How a potential on P polarizes the rest of HPS

HPS lies in the yz plane, with z pointing from P to S and H on the +y side. It has P–H = 1.46 Å, P–S = 1.95 Å and ∠HPS = 103°. Ĥ is the Coulomb Hamiltonian of 12 electrons (20 more are frozen) in 9 orbitals: 9a′² 10a′² 11a′² 12a′² 3a″² 13a′² of Hartree–Fock (RHF) in cc-pVDZ, and the 3 virtual combinations closest to the STO-3G space. Its rounded integrals define a finite-basis problem, not the continuum one. Energies are in Eh, with totals counted from E(RHF) = −738.831 Eh. The Fock levels are 9a′ −0.998 (62% on S), 10a′ −0.747 (47% on P), 11a′ −0.529 (39% on P), 12a′ −0.448 (51% on P), 3a″ −0.404 (63% on S), 13a′ −0.348 (71% on S), 4a″ 0.071 (63% on P), 14a′ 0.360 (57% on P) and 15a′ 0.389 (52% on P). Percentages are uncertified weights of orbitals on atoms and, below, of vectors in excitations i → a of the RHF determinant (only the largest are listed).

ψ is the lowest of 1316 ¹A′ states (in Cs), with energy E₀. Let O_b be the number of valence electrons on atom b, in Löwdin-orthogonalized projections of the valence STO-3G functions. Adding −εO_a to Ĥ, where a is P, changes ⟨O_b⟩ by εR_b to first order. Bound R_b, first when b is H. Bounds are rounded outwards. Widths are taken from the printed bounds; other table entries, intermediate steps and diagnostics use unrounded values.

As an exception, the self-response's ratio to the uncoupled one comes from the printed numbers. Its range is rounded outwards.

R_b = 2⟨f|K⁻¹|g⟩, where K = Ĥ − E₀, and f and g are the parts of O_aψ and O_bψ orthogonal to ψ. An untimed diagonalization, then verified, supplies ψ and the gap in K ⪰ Δ for each symmetry in which f has a part:
symmetry | states | lowest state | Δ | f consists of | ‖f‖ | ‖g‖ | ⟨f, g⟩
¹A′ | 1315 | 80% 3a″ → 4a″ | 0.273 | 23% 3a″ → 4a″ and 14% 11a′ → 14a′ | 0.9714 | 0.6245 | −0.3524

For any x and y, with residuals r = f − Kx and s = g − Ky, J = ⟨f, y⟩ + ⟨x, s⟩ is off by ⟨r|K⁻¹|s⟩. As ‖2K⁻¹ − 1/Δ‖ ≤ 1/Δ, R_b lies in 2J + (⟨r, s⟩ ± ‖r‖‖s‖)/Δ (Barnsley–Robinson). With x = y = 0 this is (−0.3524 ± 0.9714×0.6245)/0.273 ≈ [−3.52, 0.94]. Taking x = f/ω, with f's mean excitation energy ω = 0.758, and y likewise, gives −0.8864 + (−0.01236 ± 0.2985×0.1268)/0.273 ≈ [−1.08, −0.79]. Later rows make J stationary in larger spaces: the span of O_cψ over all atoms c, or excitations of the determinant. Widths are relative to the uncertified R_b = −0.906.
x and y | dimension | ms | 2J | centre shift | ± | R_b | relative width | R_a
x = y = 0 | 0 | 6 | 0 | −1.291 | 2.222 | [−3.52, 0.94] | 492% | [0.00, 6.92]
x ∝ f, y ∝ g | 1 | 9 | −0.886 | −0.045 | 0.139 | [−1.08, −0.79] | 32% | [2.49, 3.15]
span of all O_cψ | 2 | 9 | −0.884 | −0.03 | 0.134 | [−1.05, −0.77] | 31% | [2.49, 3.17]
singles | 11 | 20 | −0.773 | −0.421 | 0.905 | [−2.10, −0.28] | 201% | [2.18, 5.77]
up to doubles | 105 | 22 | −0.779 | −0.416 | 0.805 | [−2.00, −0.39] | 178% | [2.27, 5.50]
up to triples | 395 | 24 | −0.9 | −0.03 | 0.08 | [−1.02, −0.84] | 20% | [2.81, 3.22]
up to quadruples | 890 | 54 | −0.9023 | −0.0192 | 0.0293 | [−0.951, −0.892] | 6.5% | [2.84, 3.00]
up to quintuples | 1215 | 95 | −0.90605 | −0.00071 | 0.00113 | [−0.9079, −0.9056] | 0.25% | [2.8615, 2.8688]

The 2 vectors made from the correlated ψ give an interval 5.8 times narrower than the 105 excitations of the determinant.

For all atoms, beside the uncertified sum over uncoupled RHF orbitals:
b | bonds from P | ⟨f, g⟩ | uncoupled | x ∝ f, y ∝ g | span of all O_cψ | up to quintuples | first of all the trial spaces to fix the sign
P | 0 | 0.9436 | 3.956 | [2.49, 3.15] | [2.49, 3.17] | [2.8615, 2.8688] | x ∝ f, y ∝ g
S | 1 | −0.5912 | −3.000 | [−2.25, −1.57] | [−2.25, −1.58] | [−1.9615, −1.9553] | x ∝ f, y ∝ g
H | 1 | −0.3524 | −0.956 | [−1.08, −0.79] | [−1.05, −0.77] | [−0.9079, −0.9056] | x ∝ f, y ∝ g

The signs provably alternate with the number of bonds. By the best bounds on R_a, the self-response is 0.72 to 0.73 times the uncoupled one.